Spin conditions in density-matrix bounds: difluorocarbene (CF₂), (10e, 8o)

The model geometry, chosen for the singlet, is C2v, with these bond lengths in Å: each C–F 1.29. Angle: F1–C–F2 105°. H is the Coulomb Hamiltonian of 10 electrons in the 8 natural orbitals of a CASSCF/cc-pVDZ solution, averaged equally over ³B₁ and ¹A₁, with 7 inner orbitals (4 a₁, 3 b₂) kept full. This finite model is defined by its integrals in double precision, and its lower bounds say nothing about the continuum.

Orbitals (C2v labels; main atomic weights):
1 (a₂): nonbonding π; F 2p 100%
2 (b₁): π(C–F); F 2p 84%, C 2p 15%
3 (a₁): σ(C–F); F 2p 66%, C 2s 26%
4 (b₂): σ(C–F); F 2p 73%, C 2p 23%
5 (a₁): on C; C 2s 46%, C 2p 43%
6 (b₁): π*(C–F); C 2p 85%, F 2p 15%
7 (a₁): σ*(C–F); C 2p 35%, F 2p 22%, C 2s 22%, non-valence 12%
8 (b₂): σ*(C–F); C 2p 59%, F 2p 19%, non-valence 13%

The determinant Φ with occupations |22221100⟩ and unpaired spins up lies at −236.5999 hartree. E is H's lowest triplet eigenvalue, in millihartree (mEh) from there, and −E will be called the correlation energy. How much does each way of imposing the spin tighten the lower bound, and can the bounds order the triplet and the singlet of this H?

Energy bounds are rounded outwards (lower ones down, upper ones up). The gaps and percentages that follow come from the printed numbers.

⟨H⟩ is linear in the one- and two-electron density matrices (the moments), so its minimum under conditions that every state obeys is a lower bound, here certified in interval arithmetic. The minimizing moments are called the optimum. With annihilators a, occupations n = a†a and their total N, ⟨B†B⟩ ≥ 0 for any linear combination B of monomials aa (D), a†a† (Q) or a†a (G). For aaa (T1) or a†aa (T2), the three-electron terms cancel in ⟨B†B + BB†⟩ ≥ 0. T2′ is ⟨B†B + CC†⟩ ≥ 0, where C is of type a†aa and B adds single annihilators to it.

Full CI (384 ³B₁ functions) gives a state Ψ with the leading weights |22221100⟩ 0.973, |22111111⟩ 0.0061, |22201102⟩ 0.0027, |22021120⟩ 0.0021, |22201120⟩ 0.0019, |21211201⟩ 0.0018 and occupations 1.997, 1.995, 1.983, 1.976, 1.001, 1.007, 0.022, 0.019. Ψ proves E ≤ −60.159 and is numerically exact, so a lower bound's gap to that is its own slack. The lowest singlet (¹A₁, led by |22222000⟩ 0.943, |22220200⟩ 0.020) is at most −160.136, the lowest quintet (⁵B₂, led by |12221110⟩ 0.637, |21221101⟩ 0.337) is at most 733.0 and the lowest septet (⁷B₁, led by |11221111⟩ 0.963, |11121121⟩ 0.015) is at most 1591.3.

With only ⟨X(N − 10)⟩ = 0, for X = 1 or a†a, every spin is admitted, so the singlet caps the bound at −160.136. ⟨X(S_z − 1)⟩ = 0 admits every S ≥ 1. ⟨S²⟩ = 2 on spin-averaged moments admits mixtures, such as 5/6 singlet and 1/6 septet (5/6×0 + 1/6×12 = 2). Those trial states give 5/6×(−160.136) + 1/6×1591.3 ≈ 131.8, which is above E, so this mixture does no harm. One can also fix ⟨S²⟩ together with any S_z of the triplet. In the top component, S_z = 1, which is Ψ's and has 6 ↑ and 4 ↓ electrons, ⟨S₋S₊⟩ = 2 − 1×2 = 0, so ⟨XS₊⟩ = 0 as well.

Lower bounds on E, with gaps over the correlation energy (– was not run):
imposed | moments | DQG | DQG+T1 | DQG+T1+T2′ | seconds | ⟨S²⟩ at DQG
no spin | 319 | −168.5 (180%) | −164.1 (173%) | −160.5 (167%) | 0.2/0.4/2.2 | 0.02
S², averaged | 319 | −74.26 (23%) | −65.52 (8.9%) | −61.012 (1.4%) | 0.1/0.4/2.4 | 2.00
S_z = 1 alone | 804 | −63.48 (5.5%) | −61.343 (2.0%) | – | 1.1/1.9 | 2.00
S², S_z = 0 | 804 | −73.64 (22%) | −64.66 (7.5%) | – | 1.0/1.9 | 2.00
S², S_z = 1, S₊ | 804 | −63.35 (5.3%) | −61.300 (1.9%) | −60.196 (0.062%) | 1.1/2.0/13 | 2.00

The top component closes 77% of the averaged DQG gap. In a true triplet, the projection theorem gives that component's n↑, n↓ = n/2 ± 1/2 ⟨s·S⟩ for an orbital with occupation n and spin s. At the DQG optima (uncertified):
orbital | n↑, n↓ in Ψ | top component | averaged n | averaged ⟨s·S⟩ | implied n↑, n↓
1 | 1.000, 0.997 | 1.000, 0.996 | 1.993 | 0.006 | 1.000, 0.994
2 | 1.000, 0.995 | 1.000, 0.995 | 1.992 | 0.006 | 0.999, 0.993
3 | 0.992, 0.991 | 0.992, 0.990 | 1.977 | 0.005 | 0.991, 0.986
4 | 0.988, 0.988 | 0.988, 0.988 | 1.970 | 0.005 | 0.988, 0.983
5 | 0.997, 0.004 | 0.996, 0.007 | 1.031 | 0.979 | 1.005, 0.026
6 | 0.999, 0.008 | 0.999, 0.007 | 0.980 | 0.984 | 0.982, −0.002
7 | 0.013, 0.009 | 0.014, 0.009 | 0.030 | 0.008 | 0.019, 0.011
8 | 0.011, 0.008 | 0.013, 0.009 | 0.027 | 0.007 | 0.017, 0.010
No triplet has n₅↑ = 1.005 or n₆↓ = −0.002.

Even in the top component, the DQG optimum violates T1, for example on orbitals 4 [σ(C–F)], 5 [on C] and 7, 8 [σ*(C–F)]. Take B₁ = a₈↓a₅↓a₄↓ and B₂ = a₈↓a₇↓a₄↓ (braces are anticommutators).
rounded mean of | Ψ | DQG
{B₁†, B₁} = n₄↓n₅↓n₈↓ + (1−n₄↓)(1−n₅↓)(1−n₈↓) = 1 − n₄↓ − n₅↓ − n₈↓ + n₄↓n₅↓ + n₄↓n₈↓ + n₅↓n₈↓ | 0.0047 | 0.0024
{B₂†, B₂} = n₄↓n₇↓n₈↓ + (1−n₄↓)(1−n₇↓)(1−n₈↓) | 0.0020 | 0.0006
{B₁†, B₂} = [n₄↓n₈↓ − (1−n₄↓)(1−n₈↓)]a†₅↓a₇↓ = −(1 − n₄↓ − n₈↓)a†₅↓a₇↓ | 0.0027 | 0.0030
In the last column the cross term's size exceeds the Cauchy–Schwarz limit √(0.0024×0.0006) = 0.0012. For B = B₁ − B₂, ⟨B†B + BB†⟩ = 0.0024 + 0.0006 − 2×0.0030 = −0.0030, against 0.0013 in Ψ. Alone, this 2×2 block gives E ≥ −63.25, closing 3.1% of the gap.

There too, the DQG optimum violates T2, for example on orbitals 1 [nonbonding π], 2 [π(C–F)], 3 [σ(C–F)], 6 [π*(C–F)] and 7, 8 [σ*(C–F)]. Take B₁ = a†₃↑a₂↓a₁↓, B₂ = a†₈↑a₆↓a₂↓ and B₃ = a†₇↑a₆↓a₁↓.
rounded mean of | Ψ | DQG
{B₁†, B₁} = n₁↓n₂↓(1−n₃↑) + (1−n₁↓)(1−n₂↓)n₃↑ = n₃↑ + n₁↓n₂↓ − n₁↓n₃↑ − n₂↓n₃↑ | 0.0069 | 0.0090
{B₂†, B₂} = n₂↓n₆↓(1−n₈↑) + (1−n₂↓)(1−n₆↓)n₈↑ | 0.0029 | 0.0010
{B₃†, B₃} = n₁↓n₆↓(1−n₇↑) + (1−n₁↓)(1−n₆↓)n₇↑ | 0.0036 | 0.0008
{B₁†, B₂} = −[n₂↓ + (1−n₂↓)]a†₁↓a†₈↑a₆↓a₃↑ = −a†₁↓a†₈↑a₆↓a₃↑ | 0.0017 | 0.0021
{B₁†, B₃} = [n₁↓ + (1−n₁↓)]a†₂↓a†₇↑a₆↓a₃↑ = a†₂↓a†₇↑a₆↓a₃↑ | 0.0022 | 0.0020
{B₂†, B₃} = −[n₆↓ + (1−n₆↓)]a†₂↓a†₇↑a₈↑a₁↓ = −a†₂↓a†₇↑a₈↑a₁↓ | −0.0011 | −0.0012
For B = B₁ − 2B₂ − 2B₃, the last column gives ⟨B†B + BB†⟩ = 0.0090 + 4×0.0010 + 4×0.0008 − 4×0.0021 − 4×0.0020 − 8×0.0012 = −0.0098, against 0.0085 in Ψ. Alone, this 3×3 block gives E ≥ −63.30, closing 1.6% of the gap.

With averaged moments, the DQG optimum violates T1, for example on orbitals 2 [π(C–F)] and 6 [π*(C–F)]. For B = a₆↓a₆↑a₂↑, {B†, B} = n₂↑n₆↑n₆↓ + (1−n₂↑)(1−n₆↑)(1−n₆↓) = 1 − n₂↑ − n₆↑ − n₆↓ + n₂↑n₆↑ + n₂↑n₆↓ + n₆↑n₆↓ has the mean 0.0052 in the averaged Ψ, but −0.0018 in that optimum.

The singlet is bounded with averaged moments and ⟨S²⟩ = 0. With the top component's bounds and the two trial energies, that encloses its height above the triplet.
conditions | singlet ≥ | at least | at most
DQG | −167.40 | −167.40 − (−60.159) = −107.241 | −160.136 − (−63.35) = −96.786
DQG+T1 | −163.75 | −163.75 − (−60.159) = −103.591 | −160.136 − (−61.300) = −98.836
DQG+T1+T2′ | −160.405 | −160.405 − (−60.159) = −100.246 | −160.136 − (−60.196) = −99.940
DQG proves that the singlet is the lower of the two in these orbitals, and the last rung pins the splitting to a width of 0.306, or 0.31% of the trial energies' difference.